# Completing a square for each off-diagonal term: the π electrons of nitrous acid

Nitrous acid (HNO₂, SMILES ON=O, with its heavy atoms numbered from the left). Bond lengths in Å: N–O3 1.19. We keep 4 electrons in 3 localized RHF/def2-SVP orbitals, and freeze the other 20. Filled in the mean field: 1 = π(N–O3), 2 = p(O1). Empty: 3 = π*(N–O3). Only the repulsion integrals that round to at least 20 millihartree in size are kept, and the mean field of the others is included in h.

H = Σ h_pq E_pq + ½ Σ (pq|rs) (E_pq E_rs − δ_qr E_ps), where E_pq = a†_p↑ a_q↑ + a†_p↓ a_q↓. It is defined by these rounded integrals, in units of 5 millihartree, with h_pq = h_qp and (pq|rs) = (qp|rs) = (rs|pq). Any others are zero.
h11 = −363, h22 = −383, h33 = −297, h12 = −17, h13 = −10, h23 = 3
(11|11) = 121, (11|22) = 59, (11|33) = 110, (22|22) = 145, (22|33) = 74, (33|33) = 119
(13|13) = 34, (23|23) = 11
(11|13) = −14, (11|23) = 13, (22|13) = 12, (22|23) = −22, (33|13) = 8, (33|23) = 12
(12|13) = 8

Proved bounds are rounded outwards, the gaps between them come from the printed numbers, and a number after “at most” is rounded up. Means, estimates and other approximate numbers below are rounded one at a time, so a list of them can miss its exact total in the last digit, and one that shows as zero may just be small. The bounds and gains that are used to compare choices come from unrounded coefficients, so a proof with rounded ones can differ from them. Choices that are combined are tuned again together, so their gains do not simply add.

The aim is to bound the lowest energy E with two up and two down electrons from below, by using the Cauchy–Schwarz inequality to trade every term that moves electrons for terms that only count them.

## A trial state

H is small enough to diagonalize numerically, so we use the ground state and its energy to choose a short trial state, allowing up to nine configurations and 30 determinants in all. For an upper bound, mix these configurations, where |↑2↓⟩ means a†_1↑ a†_2↑ a†_2↓ a†_3↓ acting on the vacuum, and so on:
φ1 = |220⟩
φ2 = |022⟩
φ3 = |202⟩
φ4 = |↑2↓⟩ − |↓2↑⟩
φ5 = |↑↓2⟩ − |↓↑2⟩
The determinant |220⟩ has the energy −2·363 − 2·383 + 121 + 145 + 4·59 = −990. By the Slater–Condon rules, the lower triangle of ⟨φi|H + 990|φj⟩ is
φ1: 0
φ2: 34, 168
φ3: 11, 0, 282
φ4: 0, 44, 0, 216
φ5: 0, −34, −34, 20, 302
Take ψ = 100 φ1 − 21 φ2 − 4 φ3 + 4 φ4 − 3 φ5. Then ⟨ψ|H + 990|ψ⟩ = −79798 and ⟨ψ|ψ⟩ = 10507, so E ≤ −990 − 79798/10507 ≤ −997.59.

## The terms to pay for

Write a1 = a_1↑ and b1 = a_1↓, x1 = a1†a1 and y1 = b1†b1 for their occupations, x1′ = 1 − x1, and so on. Let D be the part of H that is diagonal in these occupations. The ground state can be taken even or odd under reversing all spins. Then a term and its mirror image have the same mean, so we add their coefficients, and we average over each determinant and its mirror image. Measured from −990, D has the values
|220⟩ 0, |↑2↓⟩ 74, |2↑↓⟩ 83, |↑↓2⟩ 151, |022⟩ 168, |202⟩ 282

The amplitude of a single hop can depend on the other occupations. Wherever the hop can act, we can rewrite it by using x + x′ = 1 and the fixed numbers of electrons: the x′ add up to 1 and the y′ add up to 1. We choose the form whose pieces will be cheapest, which usually means factors that are rarely 1 in ψ:
a2†a1: −34 becomes −34 y1′ − 34 y2′ − 34 y3′
a3†a1: −20 − 28 y1 + 24 x2 + 24 y2 + 16 y3 becomes 44 y1′ − 8 y2′
a3†a2: 6 + 10 x1 + 26 y1 − 44 y2 + 24 y3 becomes −4 y1′ + 66 y2′ − 2 y3′

The rest of H is then Σ t (X + X†), with these terms.

| term | X | t | 2t ⟨X⟩ in ψ |
| --- | --- | --- | --- |
| 1 | a1†b3†b1a2 | 16 | −0.04 |
| 2 | a1†b3†b1a3 | 34 | 0.10 |
| 3 | a2†b3†b1a1 | 16 | 0.00 |
| 4 | a2†b3†b2a3 | 11 | 0.00 |
| 5 | a3†b3†b1a1 | 34 | −13.59 |
| 6 | a3†b3†b2a2 | 11 | −0.84 |
| 7 | y1′a2†a1 | −34 | −0.41 |
| 8 | y2′a2†a1 | −34 | −0.08 |
| 9 | y3′a2†a1 | −34 | 0.00 |
| 10 | y1′a3†a1 | 44 | −0.70 |
| 11 | y2′a3†a1 | −8 | 0.00 |
| 12 | y1′a3†a2 | −4 | −0.01 |
| 13 | y2′a3†a2 | 66 | 0.00 |
| 14 | y3′a3†a2 | −2 | 0.00 |

## Choosing how to factor each term

If X = ±A†B, and α and β are positive with αβ ≥ t², then
α A†A + β B†B + t (X + X†) = (αA ± tB)†(αA ± tB)/α + (β − t²/α) B†B ≥ 0.
So the term can be traded for −α A†A − β B†B, which is diagonal. In a state where these two have the means p and q, the best ratio is α/β = q/p, and the trade costs 2|t| √(pq). We want the factoring with the smallest pq, among those with at most two fermion operators in each factor. To estimate p and q, use ψ, adding 0.001 to the probability of every determinant, without normalizing again, so that none is free.

Term 2, a1†b3†b1a3:
(b3a1)†(b1a3): ⟨x1y3⟩ ≈ 0.008 and ⟨x3y1⟩ ≈ 0.008, which costs about 0.54
−(b1†a1)†(b3†a3): ⟨x1y1′⟩ ≈ 0.004 and ⟨x3y3′⟩ ≈ 0.004, which costs about 0.27
(a3†a1)†(b3†b1): ⟨x1x3′⟩ ≈ 0.9563 and ⟨y1y3′⟩ ≈ 0.9563, which costs about 65.03
(b1†b3)†(a1†a3): ⟨y1′y3⟩ ≈ 0.0474 and ⟨x1′x3⟩ ≈ 0.0474, which costs about 3.22
−(a3†b3)†(a1†b1): ⟨x3′y3⟩ ≈ 0.004 and ⟨x1′y1⟩ ≈ 0.004, which costs about 0.27
(a3†b1†)†(a1†b3†): ⟨x3′y1′⟩ ≈ 0.0025 and ⟨x1′y3′⟩ ≈ 0.0025, which costs about 0.17
Take (a3†b1†)†(a1†b3†).

Term 5, a3†b3†b1a1:
(b3a3)†(b1a1): ⟨x3y3⟩ ≈ 0.0492 and ⟨x1y1⟩ ≈ 0.9573, which costs about 14.76
−(b1†a3)†(b3†a1): ⟨x3y1′⟩ ≈ 0.0448 and ⟨x1y3′⟩ ≈ 0.9537, which costs about 14.06
(a1†a3)†(b3†b1): ⟨x1′x3⟩ ≈ 0.04735 and ⟨y1y3′⟩ ≈ 0.95627, which costs about 14.47
(b1†b3)†(a3†a1): ⟨y1′y3⟩ ≈ 0.04735 and ⟨x1x3′⟩ ≈ 0.95627, which costs about 14.47
−(a1†b3)†(a3†b1): ⟨x1′y3⟩ ≈ 0.0448 and ⟨x3′y1⟩ ≈ 0.9537, which costs about 14.06
(a1†b1†)†(a3†b3†): ⟨x1′y1′⟩ ≈ 0.0430 and ⟨x3′y3′⟩ ≈ 0.9527, which costs about 13.76
Take (a1†b1†)†(a3†b3†).

Term 9, y3′a2†a1:
(b3†a2)†(b3†a1): ⟨x2y3′⟩ ≈ 0.955 and ⟨x1y3′⟩ ≈ 0.954, which costs about 64.91
−(a1†b3†)†(a2†b3†): ⟨x1′y3′⟩ ≈ 0.0025 and ⟨x2′y3′⟩ ≈ 0.0010, which costs about 0.11
(y3′)†(a2†a1): ⟨y3′⟩ ≈ 0.95627 and ⟨x1x2′⟩ ≈ 0.00538, which costs about 4.88
(a1†a2)†(y3′): ⟨x1′x2⟩ ≈ 0.04735 and ⟨y3′⟩ ≈ 0.95627, which costs about 14.47
Take −(a1†b3†)†(a2†b3†).

Term 10, y1′a3†a1:
(b1†a3)†(b1†a1): ⟨x3y1′⟩ ≈ 0.04483 and ⟨x1y1′⟩ ≈ 0.00438, which costs about 1.23
−(a1†b1†)†(a3†b1†): ⟨x1′y1′⟩ ≈ 0.04297 and ⟨x3′y1′⟩ ≈ 0.00252, which costs about 0.92
(y1′)†(a3†a1): ⟨y1′⟩ ≈ 0.04735 and ⟨x1x3′⟩ ≈ 0.95627, which costs about 18.73
(a1†a3)†(y1′): ⟨x1′x3⟩ ≈ 0.0474 and ⟨y1′⟩ ≈ 0.0474, which costs about 4.17
Take −(a1†b1†)†(a3†b1†).

## Balancing the squares

Factor the other terms by the same rule. The bound will be the lowest value of what is left of D, so no determinant may be lowered too far. Each proof is tuned with a small margin for rounding and a slight preference for small α and β, which can lower its bound a little. With the ratios that suit ψ, |2↑↓⟩ would be left at about −96.2. Shifting the ratios numerically, to make the lowest value as high as possible, gives these.

| term | t | X | α A†A | β B†B | slack in ψ |
| --- | --- | --- | --- | --- | --- |
| 1 | 16 | (a2†b1†)†(a1†b3†) | 54.3 x2′y1′ | 4.72 x1′y3′ | 0.02 |
| 2 | 34 | (a3†b1†)†(a1†b3†) | 34 x3′y1′ | 34 x1′y3′ | 0.21 |
| 3 | 16 | (a1†b1†)†(a2†b3†) | 6.33 x1′y1′ | 40.5 x2′y3′ | 0.27 |
| 4 | 11 | (a3†b2†)†(a2†b3†) | 11 x3′y2′ | 11 x2′y3′ | 0.00 |
| 5 | 34 | (a1†b1†)†(a3†b3†) | 136 x1′y1′ | 8.5 x3′y3′ | 0.21 |
| 6 | 11 | (a2†b2†)†(a3†b3†) | 168 x2′y2′ | 0.73 x3′y3′ | 0.11 |
| 7 | −34 | −(a1†b1†)†(a2†b1†) | 6.25 x1′y1′ | 185 x2′y1′ | 0.01 |
| 8 | −34 | −(a1†b2†)†(a2†b2†) | 48.9 x1′y2′ | 23.65 x2′y2′ | 0.00 |
| 9 | −34 | −(a1†b3†)†(a2†b3†) | 21.61 x1′y3′ | 53.5 x2′y3′ | 0.03 |
| 10 | 44 | −(a1†b1†)†(a3†b1†) | 27.39 x1′y1′ | 70.7 x3′y1′ | 0.55 |
| 11 | −8 | −(a1†b2†)†(a3†b2†) | 17.2 x1′y2′ | 3.73 x3′y2′ | 0.01 |
| 12 | −4 | −(a2†b1†)†(a3†b1†) | 13 x2′y1′ | 1.24 x3′y1′ | 0.00 |
| 13 | 66 | −(a2†b2†)†(a3†b2†) | 98.8 x2′y2′ | 44.09 x3′y2′ | 0.15 |
| 14 | −2 | −(a2†b3†)†(a3†b3†) | 20 x2′y3′ | 0.2 x3′y3′ | 0.19 |

What is left of D is
|220⟩ −9.43, |↑2↓⟩ −9.135, |2↑↓⟩ −8.91, |↑↓2⟩ −8.2, |022⟩ −7.97, |202⟩ −8.45
Its lowest value gives E ≥ −990 − 9.43 = −999.43. That is at most 1.84 below the upper bound. The slacks in the table account for 1.76, and determinants that are left above the lowest for 0.07. Rounding accounts for the remaining 0.01.

## Looking for better squares

No ratios can do much better with these squares, because they can't rule out a mixture of determinants with about these probabilities, each including its mirror image, in which the terms lower the energy by as much as the squares allow:
|220⟩ 0.881, |↑2↓⟩ 0.041, |2↑↓⟩ 0.017, |↑↓2⟩ 0.0036, |022⟩ 0.054, |202⟩ 0.0037
These are rounded, and any under 0.000001 are left out, so they may not add up to exactly 1.

A new square can help only if it rules that mixture out.
- Another factoring can help only if its pq is smaller for the mixture.
- Putting 1 = a†a + aa† between A† and B, for any spin orbital, gives factors with one more fermion operator, which lower fewer determinants.
- A square of two products lets its term lower the energy, whatever its sign in ψ. If the term doesn't really lower the energy, add a third product that cancels the other two on ψ. Its cross terms change other terms' coefficients.

For each term, we scan all the other factorings, and all the ways to insert 1 just once in its present factoring, to find which cost least for the mixture. We also scan the terms' factors for a third product that cancels well. The candidates are the most promising few of each kind, judged by their costs and by the terms' signs in ψ.

With the best unrounded ratios, the squares so far give about −999.31. Here are the candidates that the scan picks, with costs from the unrounded probabilities, and each with the rise from that when all the ratios are balanced again (computed, not proved).
1. Square a3†b1† + a1†b3† − 0.38 a1†b1† for term 2. That term's full cost for the mixture is 1.40, and it contributes 0.10 in ψ. Rise: 0.99.
2. Square a1†b3† + a2†b3† − 0.19 a1†b1† for term 9. That term's full cost for the mixture is 0.89, and it contributes 0.00 in ψ. Rise: 0.00.
3. Factor some of term 11 as (b2†a3)†(b2†a1). Its cost for the mixture goes from 0.06 to 0.13. Rise: 0.00.
4. Square a2†b2† − a3†b2† + 1.3 a1†b2† for term 13. That term's full cost for the mixture is 0.74, and it contributes 0.00 in ψ. Rise: 0.00.
5. Factor some of term 14 as (a2†a3)†(y3′). Its cost for the mixture goes from 0.34 to 0.45. Rise: 0.00.
We add them in turn, largest rise first, and keep up to four that each gain more than 0.03 plus 6% of the gap to the upper bound, both alone and on top of those already kept. If together they close less than 15% of that gap, we keep none.
Take candidate 1, for a bound of about −998.32.

What can't be ruled out now is a mixture of determinants with about these probabilities, each including its mirror image, in which the terms lower the energy by as much as the squares allow:
|220⟩ 0.927, |↑2↓⟩ 0.011, |2↑↓⟩ 0.011, |↑↓2⟩ 0.0025, |022⟩ 0.045, |202⟩ 0.0033
These are rounded, and any under 0.000001 are left out, so they may not add up to exactly 1.

With the best unrounded ratios, the squares so far give about −998.32. Here are the candidates that the scan picks, with costs from the unrounded probabilities, and each with the rise from that when all the ratios are balanced again (computed, not proved).
1. Square a1†b1† + a2†b3† + 0.21 a3†b3† for term 3. That term's full cost for the mixture is 0.50, and it contributes 0.00 in ψ. Rise: 0.45.
2. Factor some of term 4 as −(b2†a2)†(b3†a3). Its cost for the mixture goes from 0.12 to 0.19. Rise: 0.00.
3. Square a1†b3† + a2†b3† − 0.19 a1†b1† for term 9. That term's full cost for the mixture is 0.37, and it contributes 0.00 in ψ. Rise: 0.00.
4. Factor some of term 11 as (b2†a3)†(b2†a1). Its cost for the mixture goes from 0.04 to 0.10. Rise: 0.00.
5. Square a2†b2† − a3†b2† + 1.3 a1†b2† for term 13. That term's full cost for the mixture is 0.56, and it contributes 0.00 in ψ. Rise: 0.00.
Take candidate 1, for a bound of about −997.87.

We allow only two rounds, so we stop here.

## The improved proof

With |A|² = A†A, subtract
34|a3†b1† + a1†b3† − 0.38 a1†b1†|², which takes 34 x3′y1′ + 34 x1′y3′ + 4.9096 x1′y1′ from D
9.5|a1†b1† + a2†b3† + 0.21 a3†b3†|², which takes 9.5 x1′y1′ + 9.5 x2′y3′ + 0.41895 x3′y3′ from D
That leaves t = 0 for term 2, t = 6.5 for term 3, t = 32.005 for term 5, t = 18.16 for term 10 and t = −0.005 for term 14.

| term | t | X | α A†A | β B†B | slack in ψ |
| --- | --- | --- | --- | --- | --- |
| 1 | 16 | (a2†b1†)†(a1†b3†) | 30.7 x2′y1′ | 8.34 x1′y3′ | 0.00 |
| 3 | 6.5 | (a1†b1†)†(a2†b3†) | 1.51 x1′y1′ | 28 x2′y3′ | 0.06 |
| 4 | 11 | (a3†b2†)†(a2†b3†) | 11 x3′y2′ | 11 x2′y3′ | 0.00 |
| 5 | 32.005 | (a1†b1†)†(a3†b3†) | 148 x1′y1′ | 6.93 x3′y3′ | 0.01 |
| 6 | 11 | (a2†b2†)†(a3†b3†) | 205 x2′y2′ | 0.6 x3′y3′ | 0.05 |
| 7 | −34 | −(a1†b1†)†(a2†b1†) | 5.43 x1′y1′ | 213 x2′y1′ | 0.00 |
| 8 | −34 | −(a1†b2†)†(a2†b2†) | 53 x1′y2′ | 21.82 x2′y2′ | 0.00 |
| 9 | −34 | −(a1†b3†)†(a2†b3†) | 25.69 x1′y3′ | 45 x2′y3′ | 0.04 |
| 10 | 18.16 | −(a1†b1†)†(a3†b1†) | 5.57 x1′y1′ | 59.3 x3′y1′ | 0.03 |
| 11 | −8 | −(a1†b2†)†(a3†b2†) | 11.6 x1′y2′ | 5.52 x3′y2′ | 0.01 |
| 12 | −4 | −(a2†b1†)†(a3†b1†) | 7.69 x2′y1′ | 2.09 x3′y1′ | 0.00 |
| 13 | 66 | −(a2†b2†)†(a3†b2†) | 61.44 x2′y2′ | 70.9 x3′y2′ | 0.09 |
| 14 | −0.005 | −(a2†b3†)†(a3†b3†) | 0.1 x2′y3′ | 0.01 x3′y3′ | 0.01 |

What is left of D is
|220⟩ −7.95895, |↑2↓⟩ −7.71, |2↑↓⟩ −7.51, |↑↓2⟩ −6.995, |022⟩ −6.9196, |202⟩ −6.26
Its lowest value gives E ≥ −990 − 7.95895 = −997.95895. That is at most 0.37 below the upper bound. The slacks in the table account for 0.30, the squares of three products for 0.00, and determinants that are left above the lowest for 0.05. Rounding accounts for the remaining 0.02.

## Result

So, rounding outwards, −997.96 ≤ E ≤ −997.59 is proved for this Hamiltonian. The window is 0.37 wide (about 1.9 millihartree), against the 7.59 by which the upper bound lies below the lowest determinant. Diagonalizing in floating point gives E ≈ −997.60, which isn't part of the proof.

# The same method for the π electrons of nitrous acid with its O1–N bond stretched to 1.55 Å

Nitrous acid (HNO₂, SMILES ON=O, with its heavy atoms numbered from the left), with its O1–N bond stretched from 1.33 to 1.55 Å. Bond lengths in Å: N–O3 1.19. We keep 4 electrons in 3 localized RHF/def2-SVP orbitals, and freeze the other 20. Filled in the mean field: 1 = π(N–O3), 2 = p(O1). Empty: 3 = π*(N–O3). Only the repulsion integrals that round to at least 10 millihartree in size are kept, and the mean field of the others is included in h.

H = Σ h_pq E_pq + ½ Σ (pq|rs) (E_pq E_rs − δ_qr E_ps), where E_pq = a†_p↑ a_q↑ + a†_p↓ a_q↓. It is defined by these rounded integrals, in units of 5 millihartree, with h_pq = h_qp and (pq|rs) = (qp|rs) = (rs|pq). Any others are zero.
h11 = −355, h22 = −361, h33 = −288, h12 = −9, h13 = −6, h23 = 3
(11|11) = 120, (11|22) = 52, (11|33) = 113, (22|22) = 148, (22|33) = 62, (33|33) = 120
(13|13) = 36, (23|23) = 6
(11|12) = −2, (11|13) = −13, (11|23) = 10, (22|13) = 9, (22|23) = −18, (33|13) = 6, (33|23) = 10
(12|13) = 6

The aim is to bound the lowest energy E with two up and two down electrons from below, by using the Cauchy–Schwarz inequality to trade every term that moves electrons for terms that only count them.

## A trial state

H is small enough to diagonalize numerically, so we use the ground state and its energy to choose a short trial state, allowing up to nine configurations and 30 determinants in all. For an upper bound, mix these configurations, where |↑2↓⟩ means a†_1↑ a†_2↑ a†_2↓ a†_3↓ acting on the vacuum, and so on:
φ1 = |220⟩
φ2 = |022⟩
φ3 = |↑2↓⟩ − |↓2↑⟩
φ4 = |202⟩
The determinant |220⟩ has the energy −2·355 − 2·361 + 120 + 148 + 4·52 = −956. By the Slater–Condon rules, the lower triangle of ⟨φi|H + 956|φj⟩ is
φ1: 0
φ2: 36, 162
φ3: −2, 36, 220
φ4: 6, 0, 0, 290
Take ψ = 50 φ1 − 11 φ2 + 2 φ3 − φ4. Then ⟨ψ|H + 956|ψ⟩ = −21412 and ⟨ψ|ψ⟩ = 2630, so E ≤ −956 − 21412/2630 ≤ −964.14.

## The terms to pay for

The ground state can be taken even or odd under reversing all spins. Then a term and its mirror image have the same mean, so we add their coefficients, and we average over each determinant and its mirror image. Measured from −956, D has the values
|220⟩ 0, |2↑↓⟩ 73, |↑2↓⟩ 74, |↑↓2⟩ 144, |022⟩ 162, |202⟩ 290

The amplitude of a single hop can depend on the other occupations. Wherever the hop can act, we can rewrite it by using x + x′ = 1 and the fixed numbers of electrons: the x′ add up to 1 and the y′ add up to 1. We choose the form whose pieces will be cheapest, which usually means factors that are rarely 1 in ψ:
a2†a1: −18 − 4 y1 becomes −18 y1′ − 22 y2′ − 22 y3′
a3†a1: −12 − 26 y1 + 18 x2 + 18 y2 + 12 y3 becomes 36 y1′ − 8 y2′ − 2 y3′
a3†a2: 6 + 8 x1 + 20 y1 − 36 y2 + 20 y3 becomes −2 y1′ + 54 y2′ − 2 y3′

The rest of H is then Σ t (X + X†), with these terms.

| term | X | t | 2t ⟨X⟩ in ψ |
| --- | --- | --- | --- |
| 1 | a1†b3†b1a2 | 12 | 0.00 |
| 2 | a1†b3†b1a3 | 36 | 0.11 |
| 3 | a2†b3†b1a1 | 12 | 0.00 |
| 4 | a2†b3†b2a3 | 6 | 0.00 |
| 5 | a3†b3†b1a1 | 36 | −15.06 |
| 6 | a3†b3†b2a2 | 6 | −0.23 |
| 7 | y1′a2†a1 | −18 | 0.00 |
| 8 | y2′a2†a1 | −22 | 0.00 |
| 9 | y3′a2†a1 | −22 | 0.00 |
| 10 | y1′a3†a1 | 36 | −0.60 |
| 11 | y2′a3†a1 | −8 | 0.00 |
| 12 | y3′a3†a1 | −2 | −0.15 |
| 13 | y1′a3†a2 | −2 | 0.00 |
| 14 | y2′a3†a2 | 54 | 0.00 |
| 15 | y3′a3†a2 | −2 | 0.00 |

## Choosing how to factor each term

Term 2, a1†b3†b1a3:
(b3a1)†(b1a3): ⟨x1y3⟩ ≈ 0.0059 and ⟨x3y1⟩ ≈ 0.0059, which costs about 0.42
−(b1†a1)†(b3†a3): ⟨x1y1′⟩ ≈ 0.0035 and ⟨x3y3′⟩ ≈ 0.0035, which costs about 0.25
(a3†a1)†(b3†b1): ⟨x1x3′⟩ ≈ 0.9551 and ⟨y1y3′⟩ ≈ 0.9551, which costs about 68.77
(b1†b3)†(a1†a3): ⟨y1′y3⟩ ≈ 0.0505 and ⟨x1′x3⟩ ≈ 0.0505, which costs about 3.64
−(a3†b3)†(a1†b1): ⟨x3′y3⟩ ≈ 0.0035 and ⟨x1′y1⟩ ≈ 0.0035, which costs about 0.25
(a3†b1†)†(a1†b3†): ⟨x3′y1′⟩ ≈ 0.0025 and ⟨x1′y3′⟩ ≈ 0.0025, which costs about 0.18
Take (a3†b1†)†(a1†b3†).

Term 5, a3†b3†b1a1:
(b3a3)†(b1a1): ⟨x3y3⟩ ≈ 0.05039 and ⟨x1y1⟩ ≈ 0.95495, which costs about 15.79
−(b1†a3)†(b3†a1): ⟨x3y1′⟩ ≈ 0.048 and ⟨x1y3′⟩ ≈ 0.953, which costs about 15.40
(a1†a3)†(b3†b1): ⟨x1′x3⟩ ≈ 0.05053 and ⟨y1y3′⟩ ≈ 0.95509, which costs about 15.82
(b1†b3)†(a3†a1): ⟨y1′y3⟩ ≈ 0.05053 and ⟨x1x3′⟩ ≈ 0.95509, which costs about 15.82
−(a1†b3)†(a3†b1): ⟨x1′y3⟩ ≈ 0.048 and ⟨x3′y1⟩ ≈ 0.953, which costs about 15.40
(a1†b1†)†(a3†b3†): ⟨x1′y1′⟩ ≈ 0.047 and ⟨x3′y3′⟩ ≈ 0.952, which costs about 15.23
Take (a1†b1†)†(a3†b3†).

Term 9, y3′a2†a1:
(b3†a2)†(b3†a1): ⟨x2y3′⟩ ≈ 0.954 and ⟨x1y3′⟩ ≈ 0.953, which costs about 41.95
−(a1†b3†)†(a2†b3†): ⟨x1′y3′⟩ ≈ 0.0025 and ⟨x2′y3′⟩ ≈ 0.0010, which costs about 0.07
(y3′)†(a2†a1): ⟨y3′⟩ ≈ 0.95509 and ⟨x1x2′⟩ ≈ 0.00338, which costs about 2.50
(a1†a2)†(y3′): ⟨x1′x2⟩ ≈ 0.05053 and ⟨y3′⟩ ≈ 0.95509, which costs about 9.67
Take −(a1†b3†)†(a2†b3†).

Term 10, y1′a3†a1:
(b1†a3)†(b1†a1): ⟨x3y1′⟩ ≈ 0.04801 and ⟨x1y1′⟩ ≈ 0.00352, which costs about 0.94
−(a1†b1†)†(a3†b1†): ⟨x1′y1′⟩ ≈ 0.0470 and ⟨x3′y1′⟩ ≈ 0.0025, which costs about 0.78
(y1′)†(a3†a1): ⟨y1′⟩ ≈ 0.05053 and ⟨x1x3′⟩ ≈ 0.95509, which costs about 15.82
(a1†a3)†(y1′): ⟨x1′x3⟩ ≈ 0.0505 and ⟨y1′⟩ ≈ 0.0505, which costs about 3.64
Take −(a1†b1†)†(a3†b1†).

## Balancing the squares

Factor the other terms by the same rule. With the ratios that suit ψ, |↑2↓⟩ would be left at about −70.5. Shifting the ratios numerically, to make the lowest value as high as possible, gives these.

| term | t | X | α A†A | β B†B | slack in ψ |
| --- | --- | --- | --- | --- | --- |
| 1 | 12 | (a2†b1†)†(a1†b3†) | 64.9 x2′y1′ | 2.22 x1′y3′ | 0.00 |
| 2 | 36 | (a3†b1†)†(a1†b3†) | 36 x3′y1′ | 36 x1′y3′ | 0.22 |
| 3 | 12 | (a1†b1†)†(a2†b3†) | 3.18 x1′y1′ | 45.4 x2′y3′ | 0.15 |
| 4 | 6 | (a3†b2†)†(a2†b3†) | 6 x3′y2′ | 6 x2′y3′ | 0.00 |
| 5 | 36 | (a1†b1†)†(a3†b3†) | 146 x1′y1′ | 8.88 x3′y3′ | 0.10 |
| 6 | 6 | (a2†b2†)†(a3†b3†) | 178 x2′y2′ | 0.21 x3′y3′ | 0.04 |
| 7 | −18 | −(a1†b1†)†(a2†b1†) | 1.82 x1′y1′ | 179 x2′y1′ | 0.08 |
| 8 | −22 | −(a1†b2†)†(a2†b2†) | 29.9 x1′y2′ | 16.19 x2′y2′ | 0.01 |
| 9 | −22 | −(a1†b3†)†(a2†b3†) | 10.71 x1′y3′ | 45.2 x2′y3′ | 0.02 |
| 10 | 36 | −(a1†b1†)†(a3†b1†) | 19.58 x1′y1′ | 66.2 x3′y1′ | 0.40 |
| 11 | −8 | −(a1†b2†)†(a3†b2†) | 21 x1′y2′ | 3.05 x3′y2′ | 0.00 |
| 12 | −2 | −(a1†b3†)†(a3†b3†) | 14 x1′y3′ | 0.29 x3′y3′ | 0.14 |
| 13 | −2 | −(a2†b1†)†(a3†b1†) | 10 x2′y1′ | 0.4 x3′y1′ | 0.00 |
| 14 | 54 | −(a2†b2†)†(a3†b2†) | 104 x2′y2′ | 28.04 x3′y2′ | 0.04 |
| 15 | −2 | −(a2†b3†)†(a3†b3†) | 30 x2′y3′ | 0.14 x3′y3′ | 0.13 |

What is left of D is
|220⟩ −9.52, |2↑↓⟩ −8.845, |↑2↓⟩ −8.765, |↑↓2⟩ −8.4, |022⟩ −8.58, |202⟩ −8.19
Its lowest value gives E ≥ −956 − 9.52 = −965.52. That is at most 1.38 below the upper bound. The slacks in the table account for 1.33, and determinants that are left above the lowest for 0.05.

## Looking for better squares

No ratios can do much better with these squares, because they can't rule out a mixture of determinants with about these probabilities, each including its mirror image, in which the terms lower the energy by as much as the squares allow:
|220⟩ 0.904, |2↑↓⟩ 0.0075, |↑2↓⟩ 0.032, |↑↓2⟩ 0.0011, |022⟩ 0.054, |202⟩ 0.0010
These are rounded, and any under 0.000001 are left out, so they may not add up to exactly 1.

With the best unrounded ratios, the squares so far give about −965.41. Here are the candidates that the scan picks, with costs from the unrounded probabilities, and each with the rise from that when all the ratios are balanced again (computed, not proved).
1. Square a3†b1† + a1†b3† − 0.36 a1†b1† for term 2. That term's full cost for the mixture is 1.15, and it contributes 0.11 in ψ. Rise: 0.84.
2. Square a1†b1† + a2†b3† + 0.22 a3†b3† for term 3. That term's full cost for the mixture is 0.34, and it contributes 0.00 in ψ. Rise: 0.36.
3. Factor some of term 4 as (b2†b3)†(a2†a3). Its cost for the mixture goes from 0.05 to 0.06. Rise: 0.00.
4. Square a1†b1† − a3†b1† + 0.18 a3†b3† for term 10. That term's full cost for the mixture is 2.12, and it contributes −0.60 in ψ. Rise: 0.00.
5. Factor some of term 11 as (b2†a3)†(b2†a1). Its cost for the mixture goes from 0.02 to 0.04. Rise: 0.00.
Take candidates 1 and 2, for a bound of about −964.29.

What can't be ruled out now is a mixture of determinants with about these probabilities, each including its mirror image, in which the terms lower the energy by as much as the squares allow:
|220⟩ 0.945, |2↑↓⟩ 0.0011, |↑2↓⟩ 0.0056, |↑↓2⟩ 0.00062, |022⟩ 0.047, |202⟩ 0.00063
These are rounded, and any under 0.000001 are left out, so they may not add up to exactly 1.

With the best unrounded ratios, the squares so far give about −964.29. Here are the candidates that the scan picks, with costs from the unrounded probabilities, and each with the rise from that when all the ratios are balanced again (computed, not proved).
1. Factor some of term 4 as (b2†b3)†(a2†a3). Its cost for the mixture goes from 0.01 to 0.02. Rise: 0.00.
2. Square a1†b3† + a2†b3† − 0.18 a1†b1† for term 9. That term's full cost for the mixture is 0.05, and it contributes 0.00 in ψ. Rise: 0.00.
3. Square a1†b1† − a3†b1† + 0.18 a3†b3† for term 10. That term's full cost for the mixture is 0.83, and it contributes −0.60 in ψ. Rise: 0.00.
4. Factor some of term 11 as (b2†a3)†(b2†a1). Its cost for the mixture goes from 0.01 to 0.02. Rise: 0.00.
5. Square a2†b2† − a3†b2† + 0.02 a3†b3† for term 14. That term's full cost for the mixture is 0.06, and it contributes 0.00 in ψ. Rise: 0.04.
Take candidate 5, for a bound of about −964.25.

We allow only two rounds, so we stop here.

## The improved proof

With |A|² = A†A, subtract
36|a3†b1† + a1†b3† − 0.36 a1†b1†|², which takes 36 x3′y1′ + 36 x1′y3′ + 4.6656 x1′y1′ from D
12|a1†b1† + a2†b3† + 0.22 a3†b3†|², which takes 12 x1′y1′ + 12 x2′y3′ + 0.5808 x3′y3′ from D
34.9|a2†b2† − a3†b2† + 0.02 a3†b3†|², which takes 34.9 x2′y2′ + 34.9 x3′y2′ + 0.01396 x3′y3′ from D
That leaves t = 0 for term 2, t = 0 for term 3, t = 33.36 for term 5, t = 5.302 for term 6, t = 10.08 for term 10, t = 19.1 for term 14 and t = −0.058 for term 15.

| term | t | X | α A†A | β B†B | slack in ψ |
| --- | --- | --- | --- | --- | --- |
| 1 | 12 | (a2†b1†)†(a1†b3†) | 35.7 x2′y1′ | 4.04 x1′y3′ | 0.01 |
| 4 | 6 | (a3†b2†)†(a2†b3†) | 6 x3′y2′ | 6 x2′y3′ | 0.00 |
| 5 | 33.36 | (a1†b1†)†(a3†b3†) | 149 x1′y1′ | 7.47 x3′y3′ | 0.00 |
| 6 | 5.302 | (a2†b2†)†(a3†b3†) | 230 x2′y2′ | 0.13 x3′y3′ | 0.01 |
| 7 | −18 | −(a1†b1†)†(a2†b1†) | 1.44 x1′y1′ | 225 x2′y1′ | 0.07 |
| 8 | −22 | −(a1†b2†)†(a2†b2†) | 28.3 x1′y2′ | 17.11 x2′y2′ | 0.01 |
| 9 | −22 | −(a1†b3†)†(a2†b3†) | 7.27 x1′y3′ | 66.6 x2′y3′ | 0.01 |
| 10 | 10.08 | −(a1†b1†)†(a3†b1†) | 2.4 x1′y1′ | 42.4 x3′y1′ | 0.01 |
| 11 | −8 | −(a1†b2†)†(a3†b2†) | 7.87 x1′y2′ | 8.14 x3′y2′ | 0.00 |
| 12 | −2 | −(a1†b3†)†(a3†b3†) | 37 x1′y3′ | 0.11 x3′y3′ | 0.01 |
| 13 | −2 | −(a2†b1†)†(a3†b1†) | 5.9 x2′y1′ | 0.68 x3′y1′ | 0.00 |
| 14 | 19.1 | −(a2†b2†)†(a3†b2†) | 14.6 x2′y2′ | 25 x3′y2′ | 0.01 |
| 15 | −0.058 | −(a2†b3†)†(a3†b3†) | 3.3 x2′y3′ | 0.01 x3′y3′ | 0.01 |

What is left of D is
|220⟩ −8.31476, |2↑↓⟩ −7.97, |↑2↓⟩ −7.695, |↑↓2⟩ −7.385, |022⟩ −7.5056, |202⟩ −6.61
Its lowest value gives E ≥ −956 − 8.31476 = −964.31476. That is at most 0.18 below the upper bound. The slacks in the table account for 0.15, the squares of three products for 0.00, and determinants that are left above the lowest for 0.04. Rounding accounts for the remaining −0.01.

## Result

So, rounding outwards, −964.32 ≤ E ≤ −964.14 is proved for this Hamiltonian. The window is 0.18 wide (about 0.90 millihartree), against the 8.14 by which the upper bound lies below the lowest determinant. Diagonalizing in floating point gives E ≈ −964.22, which isn't part of the proof.